Three proposed lower bounds for 7 electrons (4 up, 3 down) in a 3D trap

In the 3D continuum and in oscillator units, 7 electrons (4 up, 3 down) have H = Σ (pᵢ² + rᵢ²)/2 + Σ 3/(4rᵢⱼ), with 21 pairs. E is the lowest energy.
Test these claims.
(a) Add a neutralizing ball of radius 2.5. The field's energy is positive, so Σ 1/rᵢⱼ ≥ 0.9·7²/2.5 − Σ rᵢⱼ²/(2·2.5³), and E ≥ 3/2 + 14·√(1 − 5.25/2.5³) + 33.075/2.5.
(b) The ground state without repulsion, at 31/2, has a mean rᵢⱼ² of 14/3. By Jensen's inequality E ≥ 31/2 + 15.75/√(14/3).
(c) Use 1/r ≥ 3/(2·2.5) − r²/(2·2.5³). An antisymmetric state of 7 fermions needs 9 quanta, so E ≥ 3/2 + 18·√(1 − 5.25/2.5³) + 23.625/2.5.

Final and intermediate bounds are rounded outwards (lower ones down, upper ones up) unless marked otherwise, with their coefficients rounded in the safe direction. The gap comes from the printed bounds.

1. A determinant. Fill the unit oscillator's orbitals, labelled by Cartesian quanta: (0,0,0) (1,0,0) (0,1,0) (0,0,1) for spin up; (0,0,0) (1,0,0) (0,1,0) for spin down. The pair distribution follows from the form factors ⟨a|e^(ik·r)|b⟩, quoted without e^(−x/2), where x = k²/2. Each mode contributes the Laguerre polynomial Lₙ(y) on the diagonal, and the squared modulus (m!/n!)y^(n−m)[Lₘ^(n−m)(y)]² between m < n quanta, with y half the square of that component of k. The squared form factors between different orbitals average to x/3 for (0,0,0)(1,0,0), (0,0,0)(0,1,0), (0,0,0)(0,0,1); x²/15 for (1,0,0)(0,1,0), (1,0,0)(0,0,1), (0,1,0)(0,0,1).
Averaged over directions, the square of the diagonal form factors' sum is 49 − 70x/3 + 43x²/15.
Exchange removes the sum of all squared moduli, 4 + x² (spin up) and 3 + 8x²/15 (spin down).
Halving the rest, Σ⟨e^(ik·rᵢⱼ)⟩ = (21 − 35x/3 + 2x²/3)e^(−x). By Fourier transformation, xʲe^(−x) adds to ⟨rˢ⟩ the Gaussian's value times (−s/2)(1 − s/2)…(j − 1 − s/2).
In Σ⟨1/rᵢⱼ⟩ the powers of x count as 1, 1/2, 3/4 times √(2/π), which gives (21 − 35/6 + 1/2)·√(2/π) ≤ 12.501.
No particle can lose a quantum, so the centre of mass is in its ground state, and the relative motion has the oscillator energy 5 + 9 = 14, half of it kinetic.

2. The upper bound. Stretching only the relative coordinates by t gives ⟨H⟩ ≤ 3/2 + 7/t² + 7t² + 9.3758/t. At t = 1.15, E ≤ 24.204.

3. A bound that holds. 1/r is convex in r², so 1/r ≥ 3/(2d) − r²/(2d³) for any d > 0, which leaves a solvable oscillator. The sum of rᵢⱼ² is the particle number times the sum of squared distances from the centre of mass, so only the relative modes soften, to a frequency Ω. Here Ω² = 1 − 5.25/d³ and the constant is 23.625/d. Filling shells, the relative modes give at least 14Ω. At and near the optimized d:
d = 2.2: Ω = √(1 − 5.25/2.2³) ≥ 0.7120 and E ≥ 3/2 + 14·0.7120 + 23.625/2.2 ≥ 22.206
d = 2.4: Ω = √(1 − 5.25/2.4³) ≥ 0.7875 and E ≥ 3/2 + 14·0.7875 + 23.625/2.4 ≥ 22.368
d = 3: Ω = √(1 − 5.25/3³) ≥ 0.8975 and E ≥ 3/2 + 14·0.8975 + 23.625/3 = 21.94

4. The claims.
(a) comes to 26.138 (rounded down), and is false: the trial state lies at least 1.934 below it. The field's energy includes each electron's own, which has to be made finite by smearing and then subtracted. With balls, that takes off at least 0.9·7^(4/3)/2.5.
(b) comes to about 22.791, which the bounds here don't decide. The argument fails. Jensen's inequality needs the mean rᵢⱼ² of the interacting state, which is free to expand.
(c) comes to 25.617 (rounded down), and is false: the trial state lies at least 1.413 below it. The spatial function is antisymmetric only within the 4 up and the 3 down, which needs five quanta.

Result: 22.368 ≤ E ≤ 24.204. The gap is 21.1% of the trial energy's rise above the free level, 24.204 − 31/2 = 8.704.